Lowest level of a polyomino of 17 squares with free and repulsive walls

· · · · A B
· C D E F ·
G H I J K L
M N O P Q ·

In the union of these 17 unit squares, a particle has the energy ∫|∇ψ|² + ∮αψ², so that ∂ψ/∂n + αψ = 0 on the boundary. Here α = 1 along the left of GM; and α = 0 (free, or Neumann) on every other wall. Bound the lowest eigenvalue λ, in the continuum. Also bound s = ∫ψ² over the wall with α = 1, for the normalized ground state.

Bounds are rounded outwards (lower ones down, upper ones up). Gaps and the bounds on s come from the printed numbers.

A constant ψ gives λ ≤ (1×2)/17 = 2/17. Along a straight run of squares, the energy per unit probability is at least the lowest level of an interval with the same length and end coefficients.

direction | runs | length | α at the ends | level ≥
along x | AB | 2 | 0, 0 | 0
along x | CDEF | 4 | 0, 0 | 0
along x | GHIJKL | 6 | 0, 1 | 0.0505
along x | MNOPQ | 5 | 0, 1 | 0.0690
along y | AFKQ | 4 | 0, 0 | 0
along y | B, L | 1 | 0, 0 | 0
along y | CHN, DIO, EJP | 3 | 0, 0 | 0
along y | GM | 2 | 0, 0 | 0

No square's two runs are cheaper than A's, so slicing gives only λ ≥ 0.

From above, try a piecewise bilinear ψ with these corner values:

 ·  ·  ·  · 17 17 17
 · 11 12 14 16 17 17
 4  9 12 14 15 16 16
 4  8 11 13 15 16 16
 4  8 11 13 15 15  ·

Summed over A to Q, ∫|∇ψ|² = (4 + 0 + 34 + 24 + 16 + 12 + 124 + 60 + 30 + 16 + 6 + 0 + 96 + 54 + 24 + 24 + 4)/6 = 88 and ∫ψ² = (10102 + 10404 + 4372 + 6096 + 7840 + 9222 + 1468 + 3630 + 5640 + 7318 + 8652 + 9216 + 1344 + 3276 + 5196 + 7068 + 8374)/36 = 18203/6. The integral of ψ² is 32 where α = 1. So λ ≤ 720/18203 ≤ 0.03956.

Hersch's method gives each shared edge its own number p, and adds p∫ψ² over that edge to the energy on one side and −p∫ψ² on the other, which changes nothing in total. Each square then separates into intervals with these Robin coefficients at their ends (α at walls), and λ is at least the lowest square's level. The table gives each interval's two coefficients and its ground state, with rounded constants and coordinates measured within the square, and adds up the exact levels, each rounded down.

square | x ends: ground state | y ends: ground state | level ≥
A | (0, −0.038): cosh(0.196x) | (0.078, 0): cos(0.276(1−y)) | −0.0385 + 0.0760 = 0.0375
B | (0.038, 0): cos(0.194(1−x)) | (0, 0): 1 | 0.0375
C | (0, −0.137): cosh(0.379x) | (0.192, 0): cos(0.425(1−y)) | −0.1435 + 0.1803 = 0.0368
D | (0.137, −0.119): sin(0.0411x + 0.29) | (0.036, 0): cos(0.189(1−y)) | 0.0016 + 0.0355 = 0.0371
E | (0.119, −0.099): cos(0.0904x − 0.92) | (0.029, 0): cos(0.169(1−y)) | 0.0081 + 0.0287 = 0.0368
F | (0.099, 0): cos(0.310(1−x)) | (0.022, −0.078): cosh(0.243y + 0.091) | 0.0958 − 0.0589 = 0.0369
G | (1, −0.51): sinh(0.131x + 0.13) | (0.055, 0): cos(0.232(1−y)) | −0.0172 + 0.0540 = 0.0368
H | (0.51, −0.189): cos(0.450x − 0.85) | (0.043, −0.192): cosh(0.407y + 0.11) | 0.2026 − 0.1654 = 0.0372
I | (0.189, −0.127): cos(0.193x − 0.78) | (0.037, −0.036): sinh(0.0182y + 0.54) | 0.0372 − 0.0004 = 0.0368
J | (0.127, −0.07): cos(0.217x − 0.53) | (0.019, −0.029): cosh(0.103y + 0.19) | 0.0472 − 0.0106 = 0.0366
K | (0.07, −0.038): cos(0.170x − 0.39) | (0.031, −0.022): cos(0.0911y − 0.33) | 0.0290 + 0.0082 = 0.0372
L | (0.038, 0): cos(0.194(1−x)) | (0, 0): 1 | 0.0375
M | (1, −0.445): sin(0.305x + 0.30) | (0, −0.055): cosh(0.237y) | 0.0927 − 0.0561 = 0.0366
N | (0.445, −0.248): sin(0.285x + 0.57) | (0, −0.043): cosh(0.209y) | 0.0812 − 0.0437 = 0.0375
O | (0.248, −0.137): cos(0.273x − 0.74) | (0, −0.037): cosh(0.194y) | 0.0742 − 0.0375 = 0.0367
P | (0.137, −0.07): cos(0.237x − 0.52) | (0, −0.019): cosh(0.138y) | 0.0561 − 0.0192 = 0.0369
Q | (0.07, 0): cos(0.262(1−x)) | (0, −0.031): cosh(0.177y) | 0.0683 − 0.0314 = 0.0369

Hence λ ≥ 0.0366, set by J and M. Subdividing tightens this. Each row below uses the optimal p on its grid for the lower bound, and Rayleigh–Ritz with piecewise biquadratic functions for the upper one. Graded parts grow as 1:3:5:… from both ends.

parts per side | numbers p | functions | lower | upper | gap/upper | time
1 | 23 | 91 | 0.03715 | 0.03792 | 2.0% | 7 ms
2 equal | 114 | 317 | 0.03751 | 0.03783 | 0.85% | 20 ms
4 graded | 500 | 1177 | 0.037693 | 0.037785 | 0.24% | 50 ms
8 graded | 2088 | 4529 | 0.037752 | 0.037777 | 0.066% | 0.2 s
16 graded | 8528 | 17761 | 0.0377688 | 0.0377751 | 0.017% | 0.9 s

If α = 1 is changed to β, the old ground state shows that the new level is at most 0.0377751 + (β − 1)s.

β | lower | upper | hence
0.5 | 0.028908 | 0.028915 | s ≤ 0.0178
0.9 | 0.036537 | 0.036548 | s ≤ 0.0124
1.1 | 0.038826 | 0.038839 | s ≥ 0.0105
1.5 | 0.041948 | 0.041963 | s ≥ 0.00834

The best biquadratic trial state has s = 0.0114.